A donor in a parabolic wire

The confinement has ω_x = 0.4 and ω_y = 0.4. In effective atomic units and without spin, H = ½p² + 0.08x² + 0.08y² − 1/r. Enclose E, the second level with L_z = m = 2 and even parity under z → −z, in the 3D continuum.

Bounds, including intermediate ones, are rounded outwards (lower ones down, upper ones up), and each ε up to which W ≥ 0 is proved is rounded down. Gaps and percentages come from the printed numbers.

Expanded, H = H₀ − 1/r with H₀ = ½p² + 0.08ρ², where ρ² = x² + y². Its transverse frequency is 0.4. Its spectrum in the sector starts at E₀ = 3·0.4 = 1.2.

Dropping the harmonic terms leaves the Coulomb level n = 4, so E ≥ −1/32. The tangent 0.08ρ² ≥ 0.7876 − 1.93875/ρ² turns |m| = 2 into 0.35 and n into 2.35, so E ≥ 0.6970. Giving 0.105p² to the attraction puts its level n = 4 at −0.03125/0.21. Then H₀ − 0.105p² starts at 1.2·√0.79 ≥ 1.0665. Together, E ≥ 0.9176.

To prove E ≥ ε, show that H − ε has at most one negative eigenvalue. For a share t of the kinetic energy, write H − ε = [t(p² + λ²)/2 − 1/r] + W. The bracket is diagonal in the Sturmians, which are Coulomb functions with the common exponent λ and ⟨1/r⟩ = 1. Its entries are tλn − 1, with n = radial nodes + ℓ + 1, so only the first few are negative. If W ≥ 0, then W ≥ WP(PWP)⁻¹PW for any projector P (Aronszajn), and with P on a few Sturmians that leaves a finite matrix. For one function φ, with w = ⟨s, Wφ⟩ on each Sturmian s, the determinant changes sign, so that one negative eigenvalue is lifted, if ⟨φ, Wφ⟩ + Σw²/(tλn − 1) < 0. Sturmians left out of a table have w = 0.

Take t = 0.14, λ = 1.5 and ε = 0.95. Then H₀ − 0.07p² starts at 1.2·√0.86 ≥ 1.1128. That is at least ε + tλ²/2 = 1.1075, so W ≥ 0. For the single Sturmian φ with nℓ = 4d,
  Wφ = [5.16/r − 2.075 + 0.08ρ²]φ.
The table has each operator's element between s and φ at λ = 1. By scaling, w is their sum with the weights −2.075/1.5 ≈ −1.38333 and 0.08/1.5³ ≈ 0.0237037, plus 5.16 for s = φ.
s (nℓ) | overlap | ρ² | w | tλn − 1 | w²/(tλn − 1)
3d | −√6/2 | −18√6 | 0.6491 | −0.37 | −1.139
4d | 4 | 108 | 2.187 | −0.16 | −29.89
5d | −√14/2 | −216√14/7 | −0.1488 | 0.05 | 0.4428
5g | 0 | 25√42/7 | 0.5486 | 0.05 | 6.019
6d | 0 | 90√21/7 | 1.397 | 0.26 | 7.506
6g | 0 | −16√105/7 | −0.5552 | 0.26 | 1.186
7d | 0 | −18√21/7 | −0.2793 | 0.47 | 0.1660
7g | 0 | √2310/7 | 0.1628 | 0.47 | 0.05639
The last column and ⟨φ, Wφ⟩ = 2.187 add up to −13 < 0. That lifts one of the two negative eigenvalues, so E ≥ 0.95.

Now P takes all Sturmians with n ≤ N. The upper bound is Rayleigh–Ritz's in the same shells, with its own λ, and both are checked in interval arithmetic.
N | functions | λ | t | lower | upper | gap/binding | seconds, given λ
4 | 2 | 1.3 | 0.16 | 0.96 | 1.96 | 9.4 | 0.009
5 | 4 | 1.5 | 0.12 | 0.99 | 1.44 | 4.2 | 0.01
7 | 9 | 1.5 | 0.095 | 1.034 | 1.24 | 1.9 | 0.01
9 | 16 | 1.5 | 0.08 | 1.060 | 1.162 | 0.96 | 0.01
12 | 30 | 2 | 0.046 | 1.080 | 1.129 | 0.46 | 0.03
16 | 56 | 1.5 | 0.065 | 1.0872 | 1.105 | 0.17 | 0.02
22 | 110 | 2 | 0.0416 | 1.0913 | 1.0957 | 0.041 | 0.05
30 | 210 | 2 | 0.0408 | 1.09343 | 1.09398 | 0.0052 | 0.2
42 | 420 | 2 | 0.0407 | 1.093789 | 1.0938123 | 2.2e-4 | 0.7
53 | 676 | 2.5 | 0.0284 | 1.09380782 | 1.09380862 | 7.5e-6 | 3
The binding energy obeys 0.10619138 ≤ E₀ − E ≤ 0.10619218, and relative gaps use its lower end. The earlier lower bounds fall short of the best upper one by 1060% (free atom), 374% (tangent), 166% (shared kinetic energy) and 135% (one-function projection). For a host like GaAs (mass 0.067, permittivity 12.5) the energy unit is 11.7 meV, so this level lies about 1.24 meV below E₀.

Keeping only the lowest angular momenta, at N = 30 and the same λ, with t searched afresh:
max ℓ | its weight in ψ at N = 53 (uncertified) | lower | upper
2 | 0.0737 | 0.96 | 1.69
4 | 0.2424 | 1.025 | 1.36
6 | 0.2768 | 1.061 | 1.22
8 | 0.1901 | 1.080 | 1.156
10 | 0.1081 | 1.082 | 1.127

At N = 30 and λ = 2, a small t leaves more Sturmians with tλn < 1, and a large t makes W ≥ 0 fail sooner:
t | 1/(tλ) | W ≥ 0 is proved up to ε = | lower
0.004 | 125 | 1.1895 | none found
0.01 | 50.0 | 1.1739 | none found
0.02 | 25.0 | 1.1479 | 1.044
0.0408 | 12.3 | 1.0936 | 1.09343
0.081 | 6.17 | 0.9883 | 0.988

The best Ritz function's moments (uncertified) are ⟨1/r⟩ ≈ 0.165, ⟨ρ²⟩ ≈ 7.35 and ⟨z²⟩ ≈ 51.1.

Other levels, bounded the same way:
sector | level | lower | upper | level − E ≥ | ≤
m = 0, even in z | 1 | −0.38232 | −0.38224 | −1.47613 | −1.47604
m = 0, odd in z | 1 | 0.15170 | 0.15171 | −0.94211 | −0.94209
m = 1, even in z | 1 | 0.38139 | 0.38143 | −0.71242 | −0.71237
m = 2, even in z | 1 | 0.87835 | 0.87836 | −0.21546 | −0.21544

Varying a factor on the confining frequencies:
factor | E₀ | binding at least | at most
0.3 | 0.36 | 0.07946 | 0.07947
0.7 | 0.84 | 0.09784 | 0.09786
1 | 1.2 | 0.10619 | 0.10620
1.4 | 1.68 | 0.11428 | 0.11439